Quantum Max Cut on a wheel of 10 with spokes to alternate sites, with weights

On 11 qubits, hᵢⱼ = (1 − SWAPᵢⱼ)/2 projects on a singlet. Bound the top eigenvalue λ of Σ w hᵢⱼ over the 15 edges:
w = 3 on 1–11, 3–11, 5–11, 7–11, 9–11
w = 2 on 1–2, 1–10, 2–3, 3–4, 4–5, 5–6, 6–7, 7–8, 8–9, 9–10

Bounds are rounded outwards (lower ones down, upper ones up). Percentages come from the printed bounds, and the share of λ that the cut achieves is rounded down.

Any state's score bounds λ from below. A maximum cut, {1,3,5,7,9} | {2,4,6,8,10,11}, takes every edge, and scores 35/2 as a product state. Singlets on the matching 1–2, 3–4, 5–6, 7–8, 9–11 leave 1/4 on the other edges, and score 11 + 24/4 = 17.

From above, a star of d edges has Σh ≤ (d+1)/2, so the positive parts of 2⟨h⟩ − 1 form a fractional matching. Its dual, yᵢ + yⱼ ≥ w with y = 2 on {1,3,5,7,9} and 1 on {11} (0 elsewhere), gives λ ≤ (35 + 11)/2 = 23.

Squares of Hermitian operators are nonnegative, and expand by h² = h and {hᵢⱼ, hᵢₖ} = (hᵢⱼ + hᵢₖ − hⱼₖ)/2. Images are under the 10 symmetries generated by (2 10)(3 9)(4 8)(5 7) and (1 3)(4 10)(5 9)(6 8).
  (9 − 5(h₁,₂ + h₁,₁₀) − 4h₁,₁₁)² = 81 − 42.5(h₁,₂ + h₁,₁₀) − 36h₁,₁₁ − 12.5h₂,₁₀ − 10(h₂,₁₁ + h₁₀,₁₁), weight 4, 5 images
  (3 − (h₁,₁₁ + h₃,₁₁ + h₅,₁₁ + h₇,₁₁ + h₉,₁₁))² = 9 − 3(h₁,₁₁ + h₃,₁₁ + h₅,₁₁ + h₇,₁₁ + h₉,₁₁) − 0.5(h₁,₃ + h₁,₅ + h₁,₇ + h₁,₉ + h₃,₅ + h₃,₇ + h₃,₉ + h₅,₇ + h₅,₉ + h₇,₉), weight 37
The weighted sum is ≥ 0, with constant 5×4×81 + 37×9 = 1953. Dropping non-edges, each coefficient of −h should reach 85w:
  10 edges like 1–2: 4×42.5 = 170
  1–11, 3–11, 5–11, 7–11, 9–11: 4×36 + 37×3 = 255
So λ ≤ 1953/85 < 22.9765.

Diagonalization certifies 22.0312 ≤ λ ≤ 22.0313. Measured from the lower end, the stars are 4.4% off and these squares 4.3%. At level k of a hierarchy, a semidefinite program finds the best sum of squares of degree-k polynomials in Paulis or swaps:
  Pauli level 1 (9 moments): λ ≤ 35.0001, 59% off
  swap level 1 (123 moments): λ ≤ 22.2978, 1.2% off
  Pauli level 2 (123 moments, 0.1 s): λ ≤ 22.1602, 0.59% off
  swap level 1 plus products of two edges (370 moments, 0.4 s): λ ≤ 22.0334, 0.010% off

Uncertified ⟨h⟩ at swap level 1 (in brackets, the top eigenstate), for one edge of each symmetry class: 0.68 (0.67) on 1–2, 0.57 (0.57) on 1–11.

Total spin 11/2 scores 0. For each lower total spin S, the top eigenvalue, and its bound from swap level 1 with ⟨hS²⟩ = S(S+1)⟨h⟩ imposed:
  S = 9/2, irrep [10,1], dimension 11 − 1 = 10: x/2 ≈ 9.541, where x² − 26x + 132 = 0; bound 9.542
  S = 7/2, irrep [9,2], dimension 55 − 11 = 44: 13.809; bound 14.116
  S = 5/2, irrep [8,3], dimension 165 − 55 = 110: 17.478; bound 18.066
  S = 3/2, irrep [7,4], dimension 330 − 165 = 165: 20.315; bound 20.829
  S = 1/2, irrep [6,5], dimension 462 − 330 = 132: 22.031; bound 22.296
Only S = 1/2 has a bound reaching λ.

By the printed squares alone, the cut achieves 17.5/22.9765 ≥ 76.1% of λ.